Consistent marginals for the spin-1 XXZ two-leg ladder

Each cell n ∈ ℤ has spins aₙ and bₙ of length 1 (ħ = 1), and

H = Σₙ [aˣₙaˣₙ₊₁ + aʸₙaʸₙ₊₁ + bˣₙbˣₙ₊₁ + bʸₙbʸₙ₊₁ + 1.5 (aᶻₙaᶻₙ₊₁ + bᶻₙbᶻₙ₊₁ + aᶻₙbᶻₙ) + aˣₙbˣₙ + aʸₙbʸₙ].

Bound the ground-state energy per cell, e, by requiring a cluster's density matrix to look translation invariant.

Gaps and percentages come from the printed, rounded numbers, unless stated otherwise.

On the consecutive sites a₁, b₁, a₂, b₂, a₃ (written a₁…a₃), sharing each term equally among its copies gives

K = (1/2) (aˣ₁aˣ₂ + aʸ₁aʸ₂ + aˣ₂aˣ₃ + aʸ₂aʸ₃ + aˣ₁bˣ₁ + aʸ₁bʸ₁ + aˣ₂bˣ₂ + aʸ₂bʸ₂) + bˣ₁bˣ₂ + bʸ₁bʸ₂ + (3/4) (aᶻ₁aᶻ₂ + aᶻ₂aᶻ₃ + aᶻ₁bᶻ₁ + aᶻ₂bᶻ₂) + (3/2) bᶻ₁bᶻ₂,

whose translates add up to H. The lowest sectors of K begin at −4.859 for total Sᶻ = 0 (51 states), −5.247004 for ±1 (45) and −3.608 for ±2 (30). So e ≥ −5.248 (bounds are verified and rounded outwards). Averaged over translations, the true state has the same reduced density matrix (marginal) on a₁b₁a₂ and a₂b₂a₃, and minimizing ⟨K⟩ under that condition raises the bound to −5.140. To see what matters, each row below requires one more operator to have the same mean on all its copies in the cluster. Each was picked for its gain and simplicity, from up to 13 tried at that step. Any last rows that gained almost nothing are left out.

operator | copies' means in the previous optimal density matrix | e ≥ | part of the full gain so far | lost if only this row is dropped (from unrounded values)
bˣₙaˣₙ₊₁ + bʸₙaʸₙ₊₁ | 0.22, 0.12 | −5.190 | 54% | 44%
aᶻₙbᶻₙ | −0.802, −0.732 | −5.172 | 70% | 5%
aˣₙbˣₙ + aʸₙbʸₙ | −0.43, −0.31 | −5.163 | 79% | 15%
(aᶻₙ)² | 0.918, 0.885, 0.908 | −5.155 | 86% | 13%
bᶻₙaᶻₙ₊₁ | 0.730, 0.699 | −5.146 | 94% | 9%
(bᶻₙ)² | 0.842, 0.850 | −5.145 | 95% | 0.8%

The multipliers of these conditions add terms that cancel between translates. Rounded, they give the certificate

K′ = 0.5 (aˣ₁aˣ₂ + aʸ₁aʸ₂) + 0.5 (aˣ₂aˣ₃ + aʸ₂aʸ₃) + bˣ₁bˣ₂ + bʸ₁bʸ₂ + 0.75 aᶻ₁aᶻ₂ + 0.75 aᶻ₂aᶻ₃ + 1.5 bᶻ₁bᶻ₂ + 0.3 (aˣ₁bˣ₁ + aʸ₁bʸ₁) + 0.7 (aˣ₂bˣ₂ + aʸ₂bʸ₂) + 0.45 aᶻ₁bᶻ₁ + 1.05 aᶻ₂bᶻ₂ + 1.25 (bˣ₁aˣ₂ + bʸ₁aʸ₂) − 1.25 (bˣ₂aˣ₃ + bʸ₂aʸ₃) + 0.6 (aᶻ₁)² − 0.75 (aᶻ₂)² + 0.15 (aᶻ₃)² + 0.5 bᶻ₁aᶻ₂ − 0.5 bᶻ₂aᶻ₃ − 0.2 (bᶻ₁)² + 0.2 (bᶻ₂)².

The lowest sectors of K′ begin at −5.138 for total Sᶻ = 0, −5.145 for ±1 and −4.359 for ±2. So e ≥ −5.145. The full −5.140 uses all the conditions, in a separate certificate.

Matrix-product states of bond dimension χ give e ≤ −4.766 (χ = 2), −4.921 (χ = 4), −4.926 (χ = 8) and −4.927 (χ = 16 to 32). The best product state found has −4.500, so the correlation energy is about 0.427. The table's three lower bounds impose no condition, equal means for the terms of H, and equal marginals. The gap from the third to −4.927 is given relative to the correlation energy.

best cluster tried of each length | states | no condition | terms of H | marginals | gap | time
a₁…b₂ | 81 | −5.569 | −5.569 | −5.569 | 150% | 0.4 s
a₁…a₃ | 243 | −5.248 | −5.212 | −5.140 | 50% | 0.2 s
b₁…a₄ | 729 | −5.090 | −5.062 | −4.959 | 7.5% | 1 s

Hence −4.959 ≤ e ≤ −4.927. The lower bound comes from the marginals on b₁…a₄, by a separate certificate that is not printed. On b₁…a₄, operators outside H close 76% of the gap left at −5.062.

uncertified mean (a selection) | optimum on 5 spins | on 6 | trial state
aˣₙaˣₙ₊₁ + aʸₙaʸₙ₊₁ | −0.451 | −0.365 | −0.303
bˣₙbˣₙ₊₁ + bʸₙbʸₙ₊₁ | −0.751 | −0.365 | −0.303
aᶻₙaᶻₙ₊₁ | −0.846 | −0.857 | −0.889
bᶻₙbᶻₙ₊₁ | −0.818 | −0.857 | −0.889
aˣₙbˣₙ + aʸₙbʸₙ | −0.314 | −0.370 | −0.317
aᶻₙbᶻₙ | −0.752 | −0.858 | −0.891
bˣₙaˣₙ₊₁ + bʸₙaʸₙ₊₁ | 0.194 | 0.132 | 0.096
(aᶻₙ)² | 0.904 | 0.915 | 0.935

The optimum has entropy 1.26 bits on a₁…a₃ but 2.13 on a₁b₁a₂, a drop that no translation-invariant state can have. On b₁…a₄ the drop is 0.21 bits.

With coefficient g on O = aᶻₙaᶻₙ₊₁ + bᶻₙbᶻₙ₊₁ + aᶻₙbᶻₙ, equal marginals within b₁…a₄ and freshly optimized trial states with χ ≤ 16 give:

g | e ≥ | e ≤ | product state | gap | ⟨O⟩ at the optimum | in the trial state
0.375 | −3.496 | −3.356 | −3.000 | 39% | −0.467 | −0.435
0.75 | −3.687 | −3.550 | −3.000 | 25% | −0.602 | −0.628
1.5 | −4.959 | −4.927 | −4.500 | 7.5% | −2.572 | −2.669
2.25 | −7.0294 | −7.0239 | −6.7500 | 2.0% | −2.862 | −2.871
3 | −9.2050 | −9.2029 | −9.0000 | 1.0% | −2.928 | −2.930